LiH³⁺ at a bond length of 0.3: a lower bound from the local energy, built term by term

An electron moves around two fixed nuclei on the z axis: A, of charge 3, at z = −0.15, and B, of charge 1, at z = 0.15. Its distances are a from A and b from B. E is the ground-state energy. In atomic units, without the constant Coulomb energy between A and B,
  H = −∇²/2 + V, with V = −3/a − 1/b.
A large variational calculation gives E ≈ −7.01132 (computed), and the continuum starts at 0. The task is to prove a lower bound without a basis set.

Use the prolate spheroidal coordinates λ = 10(a + b)/3 and μ = 10(a − b)/3, and let p = λ² − μ², so that λ ≥ 1, −1 ≤ μ ≤ 1 and V = 40μ/(3p) − 80λ/(3p). The lowest state is unique and has no nodes, so it is a function of λ and μ. With Δ = ∇²,
  |∇λ|² = 400(λ² − 1)/(9p), |∇μ|² = 400(1 − μ²)/(9p), ∇λ·∇μ = 0, Δλ = 800λ/(9p), Δμ = −800μ/(9p).

The local energy of φ = exp(−S) is
  W = Hφ/φ = V + ΔS/2 − |∇S|²/2.
For any state ψ of this form, integration by parts gives ⟨ψ|H − W|ψ⟩ = ∫|∇ψ − ψ∇φ/φ|²/2 ≥ 0, so E ≥ inf W (Barta's inequality). Here S must be finite inside the region. It may have cusps, but no kink across a surface, which would add a delta function to W. W is concave in the coefficients of S, so optimizing them is a convex problem with one constraint for each configuration, and only a few constraints are active. Adding a multiple of f to S changes W at the rate Δf/2 − ∇S·∇f. It can raise the best bound by at most its coefficient times the sum of these rates, weighted by the active constraints' Lagrange multipliers. Limits are for ε → 0⁺. Where W diverges, the constraint is that its leading coefficient is not negative, and the rates are those of that coefficient. The rates use the printed coefficients. Multipliers and optimized values are only computed. The multipliers add up to 1, apart from those where W diverges, and negligible ones are left out. “Proved” means that W ≥ the bound, with its denominators cleared, was verified rigorously for all configurations by Bernstein subdivision. Proved bounds are rounded down, and the gaps and their percentages come from the bounds and E as printed.

Start with S = αλ + βμ, for which
  W = −200α²(λ² − 1)/(9p) − 200β²(1 − μ²)/(9p) + 80(5α − 3)λ/(9p) + 40(3 − 10β)μ/(9p).
With β = 0.3 and α = 0.6, E ≥ −8 is proved, which leaves a gap of 0.99 to the computed E.
At the optimum, the active constraints are:
  (1) λ = 6, μ = 1 (on the axis, 0.75 from B): W = −200α²/9 + 160α/21 − 80β/63 − 88/21, multiplier 1
  (2) λ = 1, μ = ε − 1 (at A): εW → 200α/9 + 200β/9 − 20, multiplier 0.46
  (3) λ = 1 + ε, μ = 1 (at B): εW → 200α/9 − 200β/9 − 20/3, multiplier 0.4
Constraint (1) lies on μ = 1, where
  W = −200α²/9 + 40(3 − 10β)/(9(λ² − 1)) + 80(5α − 3)λ/(9(λ² − 1)).

Each new term comes from a scan of simple ones, with constants sized from the variational wave function. Every candidate in turn is added, with all the coefficients roughly optimized, and one is picked by how much of the gap it closes, with a penalty for a long Δf. The other candidates shown are sampled afterwards, favouring those that gain, but leaving out any that beat it or nearly tie. Pairs of the candidates shown are tried too, though some may be skipped. A pair is kept only if it looks clearly better than those tried that include the term picked and have no tiny coefficient. The search also tries dropping a term that it added earlier, or changing any constant in it. These tries are reported only when they are adopted.

Round 1. About 20 candidates are tried for a term γf, including these:
  f = μ/λ, Δf = −800(μ/λ³ + μ/λ)/(9p).
  f = μ⁴/λ², Δf = 800(2μ²/λ² − μ⁴/λ⁴ − 3μ⁴/λ²)/(3p).
  f = μ²/(1 + μ²), Δf = (800(1 − 3μ²)/(1 + μ²) + 800(7μ⁴ − 5μ²)/(1 + μ²)² + 3200(μ⁴ − μ⁶)/(1 + μ²)³)/(9p).
  f = ln(λ), Δf = 400(1/λ² + 1)/(9p).
  f = μ²/(10 + λ), Δf = (800(1 − 3μ²)/(10 + λ) − 800λμ²/(10 + λ)² + 800μ²(λ² − 1)/(10 + λ)³)/(9p).
With all the coefficients optimized again:
  f | rates at (1), (2), (3) | weighted sum | best γ | bound
  μ/λ | 0.52, 44, −44 | 3.2 | no gain (meaning under about 1% of what is left to gain)
  μ⁴/λ² | 0.14, −130, −130 | −110 | −0.065 | −7.75
  μ²/(1 + μ²) | −0.63, −11, −11 | −10 | −0.082 | −7.51
  ln(λ) | −3.8, 22, 22 | 15 | no gain
  μ²/(10 + λ) | −0.073, −4.2, −4.2 | −3.7 | −0.47 | −7.19
Keep μ²/(10 + λ), so that S = αλ + βμ + γμ²/(10 + λ).
With γ = −0.47, β = 0.305 and α = 0.546, E ≥ −7.195 is proved, which leaves a gap of 0.18.
At the optimum, the active constraints are:
  (1) λ = 2.15, μ = −0.51 (0.25 from A): multiplier 0.74
  (2) λ = 2.63, μ = 1 (on the axis, 0.24 from B): multiplier 0.26

Round 2. About 20 candidates are tried for a term δf, including these:
  f = μ³, Δf = 800(μ − 2μ³)/(3p).
  f = μ²/(1 + μ²).
  f = μ⁵, Δf = 4000(2μ³ − 3μ⁵)/(9p).
  f = μ/λ.
  f = λμ², Δf = 800(λ − 2λμ²)/(9p).
  f = λ/(10 + λ), Δf = (800λ/(10 + λ) + 800(1 − 2λ²)/(10 + λ)² + 800(λ³ − λ)/(10 + λ)³)/(9p).
  f = λ/(3 + λ), Δf = 800(1 + 3λ)/(3(3 + λ)³(λ² − μ²)).
With all the coefficients optimized again:
  f | rates at (1), (2) | weighted sum | best δ | bound
  μ³ | −9.5, −23 | −13 | −0.0038 | −7.150
  μ²/(1 + μ²) | −0.84, −3.8 | −1.6 | −0.0070 | −7.182
  μ⁵ | −9.1, −38 | −17 | −0.0020 | −7.167
  μ/λ | −0.49, 0.26 | −0.30 | −0.015 | −7.191
  λμ² | 11, −44 | −3.3 | −0.0030 | −7.188
  λ/(10 + λ) | −0.089, −0.51 | −0.20 | −0.32 | −7.132
  λ/(3 + λ) | −0.62, −1.2 | −0.77 | −0.13 | −7.112
Keep λ/(3 + λ), so that S = αλ + βμ + γμ²/(10 + λ) + δλ/(3 + λ).
With δ = −0.13, γ = −0.44, β = 0.3 and α = 0.558, E ≥ −7.115 is proved, which leaves a gap of 0.10.
At the optimum, the active constraints are:
  (1) λ = 3.6, μ = 1 (on the axis, 0.39 from B): multiplier 0.65
  (2) λ = 1.44, μ = −0.53 (0.14 from A): multiplier 0.35

Round 3. Try other constants in the term μ²/(10 + λ), written as μ²/(k + λ):
  k = 2: −7.235
  k = 5: −7.145
  k = 30: −7.085
  k = 50: −7.079
Keep k = 50, so that S = αλ + βμ + γμ²/(50 + λ) + δλ/(3 + λ).
With δ = −0.14, γ = −1.94, β = 0.306 and α = 0.559, E ≥ −7.082 is proved, which leaves a gap of 0.071.
At the optimum, the active constraints are:
  (1) λ = 3.7, μ = 1 (on the axis, 0.41 from B): multiplier 0.63
  (2) λ = 1.47, μ = −0.51 (0.14 from A): multiplier 0.37

Round 4. About 20 candidates are tried for a term ηf, including these:
  f = μ⁵.
  f = μ⁶, Δf = 800(5μ⁴ − 7μ⁶)/(3p).
  f = μ²/(1 + μ²).
  f = μ³.
  f = λ/(1 + λ), Δf = 800/(9(1 + λ)²(λ² − μ²)).
  f = λμ².
  f = μ⁴/λ².
With all the coefficients optimized again:
  f | rates at (1), (2) | weighted sum | best η | bound
  μ⁵ | −18, −21 | −19 | −0.0019 | −7.049
  μ⁶ | −21, 16 | −7.3 | −0.0014 | −7.071
  μ²/(1 + μ²) | −1.8, −1.9 | −1.8 | −0.0074 | −7.067
  μ³ | −11, −22 | −15 | −0.0037 | −7.027
  λ/(1 + λ) | −0.949, 1.44 | −0.065 | −0.025 | −7.078
  λμ² | −37, 22 | −15 | −0.00066 | −7.070
  μ⁴/λ² | 0.14, 11 | 4.2 | 0.00064 | −7.077
Keep μ³, so that S = αλ + βμ + γμ²/(50 + λ) + δλ/(3 + λ) + ημ³.
With η = −0.0037, δ = −0.156, γ = −1.88, β = 0.311 and α = 0.5572, E ≥ −7.0273 is proved, which leaves a gap of 0.016.
At the optimum, the active constraints are:
  (1) λ = 3.9, μ = 1 (on the axis, 0.44 from B): multiplier 0.4098
  (2) λ = 1.37, μ = −0.16 (0.18 from A): multiplier 0.29
  (3) λ = 2.15, μ = −1 (on the axis, 0.17 from A): multiplier 0.16
  (4) λ = 3.9, μ = −1 (on the axis, 0.44 from A): multiplier 0.14
  (5) λ = 2, μ = 1 (on the axis, 0.15 from B): multiplier 0.0002
Constraint (3) lies on μ = −1, where
  W = 400δλ/(9(3 + λ)(λ² − 1)) − 400δ/(9(3 + λ)²) − 400δλ²/(9(3 + λ)²(λ² − 1)) + 400δλ/(9(3 + λ)³) − 800γ/(9(50 + λ)(λ² − 1)) − 400γλ/(9(50 + λ)²(λ² − 1)) + 400γ/(9(50 + λ)³) + 40(10β + 30η − 3)/(9(λ² − 1)) + 80(5α − 3)λ/(9(λ² − 1)) − 200(α + δ/(3 + λ) − δλ/(3 + λ)² − γ/(50 + λ)²)²/9.

Round 5. Try other constants in the term μ²/(50 + λ), written as μ²/(k + λ):
  k = 10: −7.0763
  k = 20: −7.0461
  k = 100: −7.0213
  k = 300: −7.0182
Keep k = 300, so that S = αλ + βμ + γμ²/(300 + λ) + δλ/(3 + λ) + ημ³.
With η = −0.0037, δ = −0.156, γ = −11, β = 0.3111 and α = 0.55767, E ≥ −7.0184 is proved, which leaves a gap of 0.0071.
At the optimum, the active constraints are:
  (1) λ = 4.9, μ = 1 (on the axis, 0.59 from B): multiplier 0.46
  (2) λ = 1.62, μ = −0.16 (0.22 from A): multiplier 0.41
  (3) λ = 1.76, μ = −1 (on the axis, 0.11 from A): multiplier 0.11
  (4) λ = 1.8, μ = 1 (on the axis, 0.12 from B): multiplier 0.02

Round 6. About 19 candidates are tried for a term ζf, including these:
  f = μ²/(1 + μ²).
  f = μ²/(10 + λ).
  f = λ/(1 + λ).
  f = ln(λ).
With all the coefficients optimized again:
  f | rates at (1), (2), (3), (4) | weighted sum | best ζ | bound
  μ²/(1 + μ²) | −0.97, 15, −11, −9.9 | 4.3 | 0.00022 | −7.0175
  μ²/(10 + λ) | −0.18, 1.5, −3.7, −3.4 | 0.057 | 0.023 | −7.0170
  λ/(1 + λ) | −0.65, 0.32, −0.35, −0.52 | −0.22 | −0.015 | −7.0163
  ln(λ) | −4.0, 2.6, 0.45, −0.29 | −0.73 | −0.0050 | −7.0157
Keep ln(λ), so that S = αλ + βμ + γμ²/(300 + λ) + δλ/(3 + λ) + ημ³ + ζ ln(λ).
With ζ = −0.005, η = −0.0037, δ = −0.134, γ = −11, β = 0.3111 and α = 0.55728, E ≥ −7.016 is proved, which leaves a gap of 0.0047.
At the optimum, the active constraints are:
  (1) λ = 3.45, μ = −1 (on the axis, 0.37 from A): multiplier 0.38
  (2) λ = 3.4, μ = 1 (on the axis, 0.36 from B): multiplier 0.3
  (3) λ = 1.33, μ = −0.16 (0.18 from A): multiplier 0.27
  (4) λ = 1.9, μ = −1 (on the axis, 0.14 from A): multiplier 0.05

Round 7. Try other constants in the term μ²/(300 + λ), written as μ²/(k + λ):
  k = 50: −7.0266
  k = 100: −7.0202
  k = 1000: −7.0142
  k = 2000: −7.0138
Keep k = 2000, so that S = αλ + βμ + γμ²/(2000 + λ) + δλ/(3 + λ) + ημ³ + ζ ln(λ).
With ζ = −0.0053, η = −0.00373, δ = −0.133, γ = −72.96, β = 0.31119 and α = 0.55736, E ≥ −7.014 is proved, which leaves a gap of 0.0027.
At the optimum, the active constraints are:
  (1) λ = 3.6, μ = 1 (on the axis, 0.39 from B): multiplier 0.34
  (2) λ = 3.6, μ = −1 (on the axis, 0.39 from A): multiplier 0.29
  (3) λ = 1.51, μ = −0.16 (0.20 from A): multiplier 0.29
  (4) λ = 1.6, μ = −1 (on the axis, 0.090 from A): multiplier 0.05
  (5) λ = 1, μ = −0.16 (between A and B, 0.13 from A): multiplier 0.03
Constraint (5) lies on λ = 1, where
  W = 400γ/18009 + 400ημ/3 + 5(80α + 15δ + 80ζ − 48)/(9(1 − μ²)) + 40(3 − 10β)μ/(9(1 − μ²)) − 1601200γμ²/(36036009(1 − μ²)) − 400ημ³/(3(1 − μ²)) − 200(β + 2γμ/2001 + 3ημ²)²/9.

Round 8. About 16 candidates are tried for a term κf, including these:
  f = μ⁵.
  f = μ/λ.
  f = μ²/(1 + μ²).
  f = μ⁶.
  f = μ²/(3 + λ), Δf = (800(1 − 3μ²)/(3 + λ) − 800λμ²/(3 + λ)² + 800μ²(λ² − 1)/(3 + λ)³)/(9p).
One more from the sample is left out, because its weighted sum of rates is unreliable.
With all the coefficients optimized again:
  f | rates at (1), (2), (3), (4), (5) | weighted sum | best κ | bound
  μ⁵ | −19, 19, −0.80, 140, −1.8 | 5.8 | 0.00011 | −7.01334
  μ/λ | 0.76, −0.76, −2.0, 15, 0.26 | 0.22 | no gain
  μ²/(1 + μ²) | −1.9, −1.9, 17, −14, 40 | 4.2 | 0.00024 | −7.01310
  μ⁶ | −22, −22, 0.19, −170, 0.44 | −22 | −0.000077 | −7.01280
  μ²/(3 + λ) | −0.72, −0.72, 4.5, −13, 12 | 0.56 | 0.00055 | −7.01359
Keep μ⁶, so that S = αλ + βμ + γμ²/(2000 + λ) + δλ/(3 + λ) + ημ³ + ζ ln(λ) + κμ⁶.
With κ = −0.00008, ζ = −0.0053, η = −0.00375, δ = −0.1335, γ = −72.81, β = 0.31113 and α = 0.557354, E ≥ −7.01281 is proved, which leaves a gap of 0.0015.

So far, S = 0.557354λ + 0.31113μ − 72.81μ²/(2000 + λ) − 0.1335λ/(3 + λ) − 0.00375μ³ − 0.0053 ln(λ) − 0.00008μ⁶
gives E ≥ −7.01281. The gap is 0.15% of the first one, and 0.021% of the binding energy. Optimized, all the terms give −7.01280, and leaving out one that was added earlier would give:
  without μ²/(2000 + λ): −7.51
  without λ/(3 + λ): −7.042
  without μ³: −7.060
  without ln(λ): −7.0161

The search went further. Those steps are left out, as each gained little or was not proved, but they did lead to a better bound. The best one proved is E ≥ −7.01268, which leaves a gap of 0.0014, and comes from
  S = 0.55734λ + 0.311144μ − 72.76μ²/(2000 + λ) − 0.1329λ/(3 + λ) − 0.00376μ³ − 0.0054 ln(λ) − 0.00007μ⁶ − 0.000018λμ².